Pairing of 8 active spin-½ fermions in momentum shells of a periodic square: quasi-spin bounds

Above three frozen levels, the model keeps three levels at ε = 0, 1, 4 (in model units), with room for Ω = 4, 8, 4 time-reversed pairs. All 8 spin-½ fermions are paired (seniority 0). With p_j pairs in level j, and S₊ = Σ S_j₊ creating a pair in any state,
H = 2 p₂ + 8 p₃ − G S₊S₋, G = 1.5.
Bound the lowest energy E in this sector.

Bounds are rounded outwards (lower ones down, upper ones up), and the terms that go into them to the safe side. Gaps come from the printed numbers, unless stated otherwise.

The levels are quasi-spins 2, 4, 2, with S_j₊S_j₋ = p_j(Ω_j − p_j + 1). The Fermi sea p = (4, 0, 0) gives E ≤ 0 − 1.5·(4·1) = −6. The total quasi-spin is ≤ 8, so its Casimir gives S₊S₋ ≤ 4·13 = 52 and E ≥ 0 − 1.5·52 = −78. The state φ that attains 52 fills each level to 1/4, and has energy (1/4)·48 − 78 ≤ −66.0.

Cauchy–Schwarz. With weights w = 0.26, 0.48, 0.26 of sum 1, S₊S₋ ≤ Σ S_j₊S_j₋/w_j, so H ≥ Σ f_j(p_j) with convex f_j:
f₁ = −(1.5/0.26) p(5 − p), increments −23.1, −11.5, 0, 11.5
f₂ = 2 p − (1.5/0.48) p(9 − p), increments −23.0, −16.8, −10.5, −4.3, 2.0, 8.3, 14.5, 20.8
f₃ = 8 p − (1.5/0.26) p(5 − p), increments −15.1, −3.5, 8.0, 19.5
The 4 smallest increments end at −15.1 (next: −11.5) and give p = (1, 2, 1), so E ≥ −23.08 − 39.75 − 15.08 ≥ −78.0.

Pair vibrations (RPA). Close the lowest level, with four pairs and energy 0. Let b = S_j₋/√Ω_j above and S_j₊/√Ω_j below. Then b†b is at most the number of excitations and [b, b†] ≤ 1, so Bogoliubov's sum of squares for true bosons, if stable, still bounds H from below. Give the bosons the coupling 0.081, and bound the other 1.419 of G by the Casimir. The modes solve
4/z + 8/(2 − z) + 4/(8 − z) = 1/0.081.
At z = 0.73 the left side is at most 5.48 + 6.30 + 0.56 < 1/0.081, so this chemical potential is stable, and the root below that is ≤ 0.73. Its shift from the closed level gives the zero-point energy, so E ≥ 0 − (0.73 − 0) − 1.419·52 ≥ −74.6.

Two-level pieces. Write H as a sum of two pieces, each with one step of the spectrum and a share of G, so that E is at least the sum of their minima. With q pairs above level k, a piece is tridiagonal in q, for two quasi-spins that Perron–Frobenius makes maximal.
k | piece | quasi-spins | q | lowest ≥
1 | 2 q − 0.435 S₊S₋ | 2, 6 | 0 to 4 | −16.993
2 | 6 q − 1.065 S₊S₋ | 6, 2 | 0 to 4 | −50.517
Piece 1 has diagonal (−1.74, −5.83, −8.18, −8.79, −7.66) and off-diagonal −0.435·(√48, √132, √180, 12). Shifted by 16.993, its pivots are 15.3, 10.6, 6.45, 2.92, 0.0071 > 0.
Piece 2 has diagonal (−38.34, −30.21, −17.82, −1.17, 19.74) and off-diagonal −1.065·(12, √180, √132, √48). Shifted by 50.517, its pivots are 12.2, 6.89, 3.08, 0.790, 1.4 > 0.
Summing both, E ≥ −67.510.

Barta. No off-diagonal element of H is positive, so E is at least the least local energy Hψ/ψ of any ψ > 0. With the amplitude Π x_j^p_j on each placement of the 4 pairs, Hψ/ψ = Σ 2ε_j p_j − G[4 + (Σ p_j/x_j)(Σ (Ω_j − p_j) x_j)]. For x = 1, 0.914, 0.727, the five lowest of the 15 fillings p and the highest are
(0, 0, 4): 32 − 1.5·(4 + 5.50207·11.312) ≥ −67.360
(0, 4, 0): 8 − 1.5·(4 + 4.37637·10.564) ≥ −67.348
(4, 0, 0): 0 − 1.5·(4 + 4·10.22) ≥ −67.320
(1, 3, 0): 6 − 1.5·(4 + 4.28228·10.478) ≥ −67.305
(3, 1, 0): 2 − 1.5·(4 + 4.0941·10.306) ≥ −67.291
(2, 0, 2): 16 − 1.5·(4 + 4.75104·10.766) ≥ −66.725
So E ≥ −67.360.

The projected BCS state (S₁₊ + 0.92 S₂₊ + 0.72 S₃₊)⁴|0⟩/4! has a squared norm of about 741, the t⁴ coefficient of (1 + t)⁴ (1 + 0.8464 t)⁸ (1 + 0.5184 t)⁴. It has ⟨p⟩ ≈ 1.20, 2.10, 0.700 and, from unrounded values, Σ 2ε_j⟨p_j⟩ ≤ 9.8083 and ⟨S₊S₋⟩ ≥ 51.2857, so E ≤ 9.8083 − 1.5·51.2857 ≤ −67.120. Barta's least and greatest local energies Hψ/ψ for a converged ψ > 0 (15 components, 9 ms) give −67.122 ≤ E ≤ −67.121, with ⟨p⟩ ≈ 1.20, 2.10, 0.706. That upper bound is a gain of 61.121 on the sea, of which this projected state misses 0.0016%.

The column G = 1.5 gives the gap from each lower bound above to −67.121, as a share of that gain. The other two use their own gains, and retuned, unrounded bounds.
method | G = 0.375 | G = 1.5 | G = 6 | time
Casimir | 88% | 18% | 4.2% | <1 ms
Cauchy–Schwarz | 19% | 18% | 17% | 30 ms
bosons | 52% | 12% | 3.0% | 30 ms
two-level pieces | 11% | 0.64% | 0.036% | 8 ms
Barta | 4.5% | 0.39% | 0.025% | 10 ms